Traces of powers of H for the XY model in a field on an open chain of three sites

Each site has a spin ½ with Pauli matrices X, Y, Z, and a string is a product of these. From symmetries and four moments of the spectrum, bound the lowest eigenvalue E₀ of
  (a) H = −X₁X₂ − X₂X₃ − Y₁Y₂ − Y₂Y₃ − 5X₁ − 4X₂ − 5X₃
  (b) H = 4X₁X₂ + 3X₂X₃ + 2Y₁Y₂ + 2Y₂Y₃ − 2Z₁ − Z₂ − 2Z₃

Bounds are rounded outwards (lower ones down, upper ones up). Percentages come from the rounded numbers as printed.

(a) Let τ be the trace divided by 8, which picks out the constant term. Then τ(H) = 0 and τ(H²) = 1 + 1 + 1 + 1 + 25 + 16 + 25 = 70. The commuting pairs give
  2(−X₁X₂)(−X₂X₃) = 2X₁X₃
  2(−X₁X₂)(−Y₁Y₂) = −2Z₁Z₂
  2(−X₁X₂)(−5X₁) = 10X₂
  2(−X₁X₂)(−4X₂) = 8X₁
  2(−X₁X₂)(−5X₃) = 10X₁X₂X₃
  2(−X₂X₃)(−Y₂Y₃) = −2Z₂Z₃
  2(−X₂X₃)(−5X₁) = 10X₁X₂X₃
  2(−X₂X₃)(−4X₂) = 8X₃
  2(−X₂X₃)(−5X₃) = 10X₂
  2(−Y₁Y₂)(−Y₂Y₃) = 2Y₁Y₃
  2(−Y₁Y₂)(−5X₃) = 10Y₁Y₂X₃
  2(−Y₂Y₃)(−5X₁) = 10X₁Y₂Y₃
  2(−5X₁)(−4X₂) = 40X₁X₂
  2(−5X₁)(−5X₃) = 50X₁X₃
  2(−4X₂)(−5X₃) = 40X₂X₃
so H² = 70 + 52X₁X₃ − 2Z₁Z₂ + 20X₂ + 8X₁ + 20X₁X₂X₃ − 2Z₂Z₃ + 8X₃ + 2Y₁Y₃ + 10Y₁Y₂X₃ + 10X₁Y₂Y₃ + 40X₁X₂ + 40X₂X₃. Pairing equal strings, τ(H³) = −40 − 40 − 5·8 − 4·20 − 5·8 = −240 and τ(H⁴) = 70² + 52² + 2² + 20² + 8² + 20² + 2² + 8² + 2² + 10² + 10² + 40² + 40² = 11944.

By Samuelson's inequality, a value taken by a fraction w of a list is within √(variance·(1/w − 1)) of its mean. With w = 1/8, E₀ ≥ −√(70·7) = −7√10 ≥ −22.1360.

The same inequality holds for the spectrum of (H − 7/2)². For (H − a)², the mean is τ(H²) + a² and the variance is τ(H⁴) − τ(H²)² − 4aτ(H³) + 4a²τ(H²). Here the mean is 70 + 49/4 = 329/4 and the variance is 11944 − 4900 + 3360 + 3430 = 13834. So (E₀ − 7/2)² ≤ 329/4 + √(13834·7) = 329/4 + √96838, and E₀ ≥ −16.3353.

The best mixed state proportional to (H − b)² has as its energy the lower root of τ(H²)x² − τ(H³)x − τ(H²)². From 70x² + 240x − 4900 = 0, E₀ ≤ −10.2547. To do better, take the state (unnormalized, with Z = 1 on ↑):
  4|↑↑↑⟩ + 5|↑↑↓⟩ + 5|↑↓↑⟩ + 5|↑↓↓⟩ + 5|↓↑↑⟩ + 5|↓↑↓⟩ + 5|↓↓↑⟩ + 4|↓↓↓⟩ on sites 1, 2 and 3, with ⟨X₁⟩ = ⟨X₂⟩ = ⟨X₃⟩ = ⟨X₁X₂⟩ = ⟨X₂X₃⟩ = 90/91, ⟨Y₁Y₂⟩ = ⟨Y₂Y₃⟩ = 10/91
This gives ⟨H⟩ = −90/91 − 90/91 − 10/91 − 10/91 − 5·(90/91) − 4·(90/91) − 5·(90/91) = −1460/91 ≤ −16.0439.

Hence −16.3353 ≤ E₀ ≤ −16.0439, a gap of 1.8% of the trial energy's depth below the spectrum's mean (at 0). Numerically (uncertified) E₀ ≈ −16.0999, so the lower bound has 81% of the slack.

(b) Here τ(H²) = 16 + 9 + 4 + 4 + 4 + 1 + 4 = 42. The commuting pairs give
  2(4X₁X₂)(3X₂X₃) = 24X₁X₃
  2(4X₁X₂)(2Y₁Y₂) = −16Z₁Z₂
  2(4X₁X₂)(−2Z₃) = −16X₁X₂Z₃
  2(3X₂X₃)(2Y₂Y₃) = −12Z₂Z₃
  2(3X₂X₃)(−2Z₁) = −12Z₁X₂X₃
  2(2Y₁Y₂)(2Y₂Y₃) = 8Y₁Y₃
  2(2Y₁Y₂)(−2Z₃) = −8Y₁Y₂Z₃
  2(2Y₂Y₃)(−2Z₁) = −8Z₁Y₂Y₃
  2(−2Z₁)(−Z₂) = 4Z₁Z₂
  2(−2Z₁)(−2Z₃) = 8Z₁Z₃
  2(−Z₂)(−2Z₃) = 4Z₂Z₃
so H² = 42 + 24X₁X₃ − 12Z₁Z₂ − 16X₁X₂Z₃ − 8Z₂Z₃ − 12Z₁X₂X₃ + 8Y₁Y₃ − 8Y₁Y₂Z₃ − 8Z₁Y₂Y₃ + 8Z₁Z₃. Pairing equal strings, τ(H³) = 0 and τ(H⁴) = 42² + 24² + 12² + 16² + 8² + 12² + 8² + 8² + 8² + 8² = 3204.

With w = 1/8, E₀ ≥ −√(42·7) = −7√6 ≥ −17.1465.

The string X₁Y₂X₃ anticommutes with every term, so −E₀ is a level of equal multiplicity, and E₀² fills at least 1/4 of the spectrum of H². For H², the variance is τ(H⁴) − τ(H²)². Here the mean is 42 and the variance is 3204 − 1764 = 1440. So E₀² ≤ 42 + √(1440·3) = 42 + 12√30, and E₀ ≥ −10.3792.

From 42x² − 1764 = 0, E₀ ≤ −√42 ≤ −6.4807. To do better, take the state:
  4|↑↑↓⟩ − 7|↑↓↑⟩ + 5|↓↑↑⟩ − |↓↓↓⟩ on sites 1, 2 and 3, with ⟨Z₁⟩ = 3/7, ⟨Z₂⟩ = −9/91, ⟨Z₃⟩ = 57/91, ⟨X₁X₂⟩ = −6/7, ⟨Y₁Y₂⟩ = −62/91, ⟨X₂X₃⟩ = −66/91, ⟨Y₂Y₃⟩ = −46/91
This gives ⟨H⟩ = 4·(−6/7) + 3·(−66/91) + 2·(−62/91) + 2·(−46/91) − 2·(3/7) + 9/91 − 2·(57/91) = −909/91 ≤ −9.9890.

Hence −10.3792 ≤ E₀ ≤ −9.9890, a gap of 3.9% of the trial energy's depth below the spectrum's mean (at 0). Numerically E₀ ≈ −9.9981, so the lower bound has 98% of the slack.